Lowest level of a polyomino of 14 squares with free, attractive and repulsive walls

A · · · ·
B · · C ·
D · E F G
H I J K L
M N · · ·

In the union of these 14 unit squares, a particle has the energy ∫|∇ψ|² + ∮αψ², so that ∂ψ/∂n + αψ = 0 on the boundary. Here α = 2 along the left of ABDHM and the right of C; α = −0.5 along the bottom of JKL, the top of C and the right of GL; and α = 0 (free, or Neumann) on every other wall. Bound the lowest eigenvalue λ, in the continuum, and decide its sign. Which shared edges matter most to the lower bound?

Bounds are rounded outwards (lower ones down, upper ones up). Gaps and losses come from the printed numbers.

A constant ψ gives λ ≤ (2×6 − 0.5×6)/14 = 9/14. Along a straight run of squares, the energy per unit probability is at least the lowest level of an interval with the same length and end coefficients.

direction | runs | length | α at the ends | level ≥
along x | A, B, C, D | 1 | 0, 2 | 1.159
along x | EFG | 3 | −0.5, 0 | −0.293
along x | HIJKL | 5 | −0.5, 2 | −0.246
along x | MN | 2 | 0, 2 | 0.399
along y | ABDHM | 5 | 0, 0 | 0
along y | CFK | 3 | −0.5, −0.5 | −0.436
along y | EJ, GL | 2 | −0.5, 0 | −0.360
along y | IN | 2 | 0, 0 | 0

No square's two runs are cheaper than F's, so slicing gives λ ≥ −0.729.

From above, try a piecewise bilinear ψ with these corner values:

 0  0  ·  ·  ·  ·
 0  0  ·  3  1  ·
 0  0  3  3  4 10
 0  1  3  4  7 12
 0  1  2  7 12 20
 0  1  1  ·  ·  ·

Summed over A to N, ∫|∇ψ|² = (0 + 0 + 24 + 4 + 4 + 52 + 220 + 6 + 16 + 76 + 196 + 516 + 6 + 4)/6 = 562/3 and ∫ψ² = (0 + 0 + 282 + 4 + 382 + 754 + 2560 + 12 + 118 + 610 + 2122 + 6108 + 12 + 58)/36 = 6511/18. The integral of ψ² is 763 where α = −0.5 and 7 where α = 2. So λ ≤ −3243/6511 ≤ −0.4980.

Hersch's method gives each shared edge its own number p, and adds p∫ψ² over that edge to the energy on one side and −p∫ψ² on the other, which changes nothing in total. Each square then separates into intervals with these Robin coefficients at their ends (α at walls), and λ is at least the lowest square's level. The table gives each interval's two coefficients and its ground state, with rounded constants and coordinates measured within the square, and adds up the exact levels, each rounded down.

square | x ends: ground state | y ends: ground state | level ≥
A | (2, 0): cos(1.08(1−x)) | (−1.13, 0): cosh(1.31(1−y)) | 1.159 − 1.712 = −0.553
B | (2, 0): cos(1.08(1−x)) | (−1.29, 1.13): cosh(1.30(1−y) + 1.3) | 1.159 − 1.700 = −0.541
C | (0, 2): cos(1.08x) | (−0.94, −0.5): cosh(1.31(1−y) − 0.40) | 1.159 − 1.711 = −0.552
D | (2, 0): cos(1.08(1−x)) | (−1.31, 1.29): cosh(1.31(1−y) + 2.4) | 1.159 − 1.721 = −0.562
E | (0, −0.32): cosh(0.598x) | (−0.19, 0): cosh(0.450(1−y)) | −0.358 − 0.203 = −0.561
F | (0.32, −0.72): cosh(0.850x + 0.40) | (−0.38, 0.94): sin(0.413(1−y) + 0.41) | −0.723 + 0.170 = −0.553
G | (0.72, −0.5): sinh(0.361x + 0.55) | (−0.38, 0): cosh(0.658(1−y)) | −0.131 − 0.434 = −0.565
H | (2, −1.34): sinh(1.30x + 0.77) | (0.19, 1.31): cos(1.06y − 0.18) | −1.686 + 1.133 = −0.553
I | (1.34, −1.13): sinh(1.11x + 1.2) | (0.87, 0): cos(0.817(1−y)) | −1.225 + 0.667 = −0.558
J | (1.13, −0.59): sinh(0.328x + 0.30) | (−0.5, 0.19): cosh(0.671(1−y) + 0.29) | −0.108 − 0.451 = −0.559
K | (0.59, −0.52): sinh(0.481x + 1.1) | (−0.5, 0.38): cosh(0.568(1−y) + 0.81) | −0.232 − 0.323 = −0.555
L | (0.52, −0.5): sinh(0.488x + 1.7) | (−0.5, 0.38): cosh(0.568(1−y) + 0.81) | −0.239 − 0.323 = −0.562
M | (2, −0.83): sinh(0.596x + 0.31) | (0, −0.19): cosh(0.450y) | −0.355 − 0.203 = −0.558
N | (0.83, 0): cos(0.802(1−x)) | (0, −0.87): cosh(1.09y) | 0.643 − 1.191 = −0.548

Hence λ ≥ −0.565, set by G. Subdividing tightens this. Each row below uses the optimal p on its grid for the lower bound, and Rayleigh–Ritz with piecewise biquadratic functions for the upper one. The best trial state's kinetic energy is 0.507. Graded parts grow as 1:3:5:… from both ends.

parts per side | numbers p | functions | lower | upper | gap/kinetic energy | time
1 | 16 | 81 | −0.560 | −0.535 | 4.9% | 8 ms
2 equal | 88 | 273 | −0.550 | −0.539 | 2.2% | 20 ms
4 graded | 400 | 993 | −0.5442 | −0.5410 | 0.63% | 40 ms
8 graded | 1696 | 3777 | −0.54217 | −0.54134 | 0.16% | 0.2 s
16 graded | 6976 | 14721 | −0.54161 | −0.54139 | 0.043% | 0.7 s

The attraction pulls λ below zero, which the bilinear trial state is the first to prove.

The undivided squares give −0.5596 with optimal p. Here one edge at a time is held at p = 0, a plain Neumann cut, and the others are re-optimized.

edge | size of its best p | λ ≥ | loss
K–L | 0.52 | −0.7372 | 0.1776
G–L | 0.38 | −0.6821 | 0.1225
F–G | 0.72 | −0.6532 | 0.0936
J–K | 0.59 | −0.6211 | 0.0615
C–F | 0.95 | −0.6051 | 0.0455
I–J | 1.13 | −0.6046 | 0.0450
F–K | 0.38 | −0.5786 | 0.0190
E–F | 0.32 | −0.5656 | 0.0060
I–N | 0.88 | −0.5645 | 0.0049
H–I | 1.34 | −0.5636 | 0.0040
E–J | 0.19 | −0.5616 | 0.0020
M–N | 0.83 | −0.5611 | 0.0015
D–H | 1.31 | −0.5603 | 0.0007
B–D | 1.30 | −0.5597 | 0.0001

No other edge costs more than the last row. The largest p, 1.34 at H–I, isn't the most needed: its two squares hold 0.8% of the best trial state, and those of K–L hold 62%.